Quantum free energy of a tilted quartic well at T = 1

With ħ and Boltzmann's constant 1, H = p²/2 + V on the whole line, and V = x⁴ + (1/2)x² + 2x. Bound F = −T ln Z, where Z = tr e^(−H/T).

Bounds are rounded outwards (lower ones down, upper ones up), and the gaps between them come from the printed numbers, unless stated otherwise.

Take a Gaussian state centred at −5/12 with variances 1/4 in x and 3/2 in p. By Wick, ⟨x⁴⟩ ≈ 0.478057 and ⟨x²⟩ ≈ 0.423611, so ⟨H⟩ ≈ 0.750000 + 0.478057 + 0.211806 − 0.833333 ≈ 0.60653. The variances' product is (n + ½)² = 3/8, and that Bose occupation n gives the entropy S = (n + 1)ln(n + 1) − n ln n ≈ 0.36410. Any state has ⟨H⟩ − TS ≥ F (Gibbs–Bogoliubov), so F ≤ 0.2425.

Oscillator states |n⟩ of frequency 12/5 about −2/5 have ⟨H⟩ ≈ 0.26042n² + 2.0688n + 0.33998, whose lowest values are 0.340, 2.669, 5.519, 8.890, 12.782. By Peierls's inequality their Boltzmann factors sum to at most Z, so all those with n ≤ 39 together give F ≤ 0.2418.

From below, V = (11/6)x² + 2x − 4/9 + P with P = (x² − 2/3)² ≥ 0. Dropping P lowers every level, and leaves a harmonic well with floor −98/99 at −6/11 and ω² = 11/3. The floor plus T ln(2 sinh(ω/2T)), about −0.9899 + 0.7980, gives F ≥ −0.1919.

Golden–Thompson, tr e^(A+B) ≤ tr e^A e^B, puts F above its classical value: Z ≤ √(T/2π) ∫e^(−V/T). The first factor is 0.39894, and interval arithmetic puts the integral at most 2.6335, so F ≥ −0.0494. Keeping ω²(x + 1/2)²/2 with the kinetic energy, for ω = 9/4, Mehler's kernel gives Z ≤ √(ω/(2π sinh(ω/T))) ∫exp((κ(x + 1/2)² − V)/T) with κ = ω²/2 − Tω tanh(ω/2T) ≈ 0.7103. The first factor is 0.2763, and with κ unrounded the integral is at most 3.12851, so F ≥ 0.1457.

Jensen's inequality for paths about their centroid (Feynman–Hibbs) smears V with variance 1/(12T) = 1/12 into x⁴ + x² + 2x + 1/16. The same formula then bounds Z from below, with an integral of at least 2.01445, so F ≤ 0.2186. Binding paths to their centroid with frequency ω = 5/2 (Feynman–Kleinert) cuts the variance to v = (T/ω²)(u coth u − 1) ≈ 0.07577, where u = ω/2T, and adds T ln(sinh u/u) − ω²v/2 ≈ 0.01128. The potential is then about x⁴ + 0.9546x² + 2x + 0.06639. Unrounded, it gives an integral of at least 2.0411, so F ≤ 0.2055.

Another split, picked for its gap in a larger basis, is V = (11/2)x² + 2x − 25/4 + P with P = (x² − 5/2)². Now keep P, and let Π project on the harmonic well's lowest states. The levels of ΠHΠ bound F from above. Replacing P by the smaller PΠ(ΠPΠ)⁻¹ΠP (Bazley–Fox) bounds it from below, and changes only finitely many harmonic levels, so the rest sum exactly. Gaps are relative to the estimated mean energy above V's minimum, Δ ≈ 1.47.
states | F ≥ | F ≤ | gap/Δ | time
2 | −0.119 | 0.431 | 37% | <0.01 s
4 | 0.1980 | 0.2056 | 0.52% | <0.01 s
6 | 0.1997 | 0.2009 | 0.082% | <0.01 s
8 | 0.199926 | 0.199968 | 0.0029% | <0.01 s
12 | 0.1999311 | 0.1999316 | 3.4×10⁻⁵% | <0.01 s
With 8 states the first levels lie in [0.3065, 0.3066], [2.5762, 2.5764], [5.064, 5.068], [7.851, 7.858], [10.87, 10.94]. With the first split, 12 states would leave an unrounded gap of 0.0022% of Δ.

These are the bounds on F over a range of temperatures, with each simple method's parameters chosen anew.
T | harmonic: F ≥ | classical: F ≥ | Mehler: F ≥ | 12 states | Gaussian: F ≤ | Peierls: F ≤ | Hibbs: F ≤ | Kleinert: F ≤
4 | −3.675 | −2.845 | −2.773 | [−2.752, −2.749] | −2.576 | −2.629 | −2.749 | −2.750
2 | −0.980 | −0.576 | −0.462 | [−0.428, −0.427] | −0.339 | −0.348 | −0.423 | −0.425
1 | −0.192 | −0.050 | 0.145 | [0.199, 0.200] | 0.243 | 0.242 | 0.219 | 0.206
1/2 | −0.044 | −0.122 | 0.217 | [0.301, 0.302] | 0.327 | 0.327 | 0.393 | 0.315
1/4 | −0.027 | −0.339 | 0.174 | [0.306, 0.307] | 0.330 | 0.330 | 0.704 | 0.327